Rydberg blockade on a 9-site patch of the kagome lattice, at detuning Δ = 2

9 atoms sit on a triangular grid of spacing 1 (dots are empty):
 .   1   .
   2   3   4
 5   .   .
   6   7   8
 .   9   .
A radius of 1.9 blockades 17 pairs: 1–2, 1–3, 1–4, 2–3, 2–5, 2–6, 3–4, 3–5, 3–7, 4–8, 5–6, 5–7, 6–7, 6–9, 7–8, 7–9, 8–9. No such pair may be doubly excited. In units of half the Rabi frequency, H = −Σ σˣᵢ − Δk on the allowed configurations, where k counts excited atoms and Δ = 2. Bound the lowest energy E₀.

Bounds, including those on Hψ/ψ, ⟨k⟩ and the cliques' levels, are rounded outwards (lower ones down, upper ones up). Widths come from the printed bounds.

Keeping the blockade only inside the cliques {1,3,4}, {2,5,6}, {7,8,9} enlarges the space, which can only lower the energy. Each clique is then a superatom whose drive grows as √size, with lowest level −(2 + √(4 + 4×3))/2 = −3, so E₀ ≥ −3×3 = −9.

Off-diagonal elements are ≤ 0, so E₀ ≥ min Hψ/ψ for any ψ > 0 (Barta). The N(k) configurations with k excitations leave at most F(k) atoms free to be excited. Take ψ = 1ᵏ. Then Hψ/ψ (last column) is lowest for an excited set that leaves the most free:
k | N | such a set | its free atoms | F | −k − 2k − F ≥
0 | 1 | {} | {1…9} | 9 | −9
1 | 9 | {1} | {5…9} | 5 | −8
2 | 19 | {1,5} | {8,9} | 2 | −8
3 | 7 | {1,5,8} | {} | 0 | −9
So this ψ gives E₀ ≥ −9.00. From above, ψ = 1.4ᵏ weights the rows by N×1.96ᵏ ≈ 1, 17.6, 73.0, 52.7. The unrounded weights give ⟨k⟩ ≥ 2.229, so E₀ ≤ −(2 + 2/1.4)⟨k⟩ ≤ −7.64.

Now let ψ be any function of k. Barta gives E₀ ≥ −8.4 if every ratio r(k) = ψ(k+1)/ψ(k) has F(k)r(k) ≤ 8.4 − 2k − k/r(k−1). Rounding each down:
  r(0) = 8.4/9 → 0.933
  r(1) = (8.4 − 2 − 1/0.933)/5 → 1.065
  r(2) = (8.4 − 4 − 2/1.065)/2 → 1.261
and finally 8.4 − 6 − 3/1.261 ≈ 0.021 ≥ 0. This is a tridiagonal eigenproblem with squared off-diagonals (k+1)F(k) = 9, 10, 6. Rayleigh's upper bound replaces F(k) by its mean (k+1)N(k+1)/N(k), giving 9, 2²×19/9 ≈ 8.44, 3²×7/19 ≈ 3.32.

Barta's and Rayleigh's bounds, each optimized separately, with parameters counted after symmetry and widths relative to the 1.9679 that driving provably gains below −6:
  ψ(k), from the two tridiagonal eigenvalues (3 parameters): [−8.3905, −7.7441], 33%
  a factor per excited atom (5 parameters): [−9.0000, −7.8470], 59%
  × a function of k (7 parameters): [−8.3905, −7.8710], 26%
  × a factor per free atom (12 parameters): [−8.0719, −7.9615], 5.6%
  × pair factors at distance 2 in the blockade graph (16 parameters): [−8.0005, −7.9629], 1.9%
  eigenvector (all 36 configurations): [−7.9680, −7.9679]

Eigenvectors also give E₀ ≥ −7.406 at Δ = 1.75 and −8.5563 at 2.25. By concavity in Δ, the ground state's ⟨k⟩ lies between 4(7.9679 − 7.406) = 2.2476 and 4(8.5563 − 7.9679) = 2.3536. So a measurement finds one of the 7 maximum independent sets with probability ≥ ⟨k⟩ − 2 ≥ 0.2476 (numerically 0.46).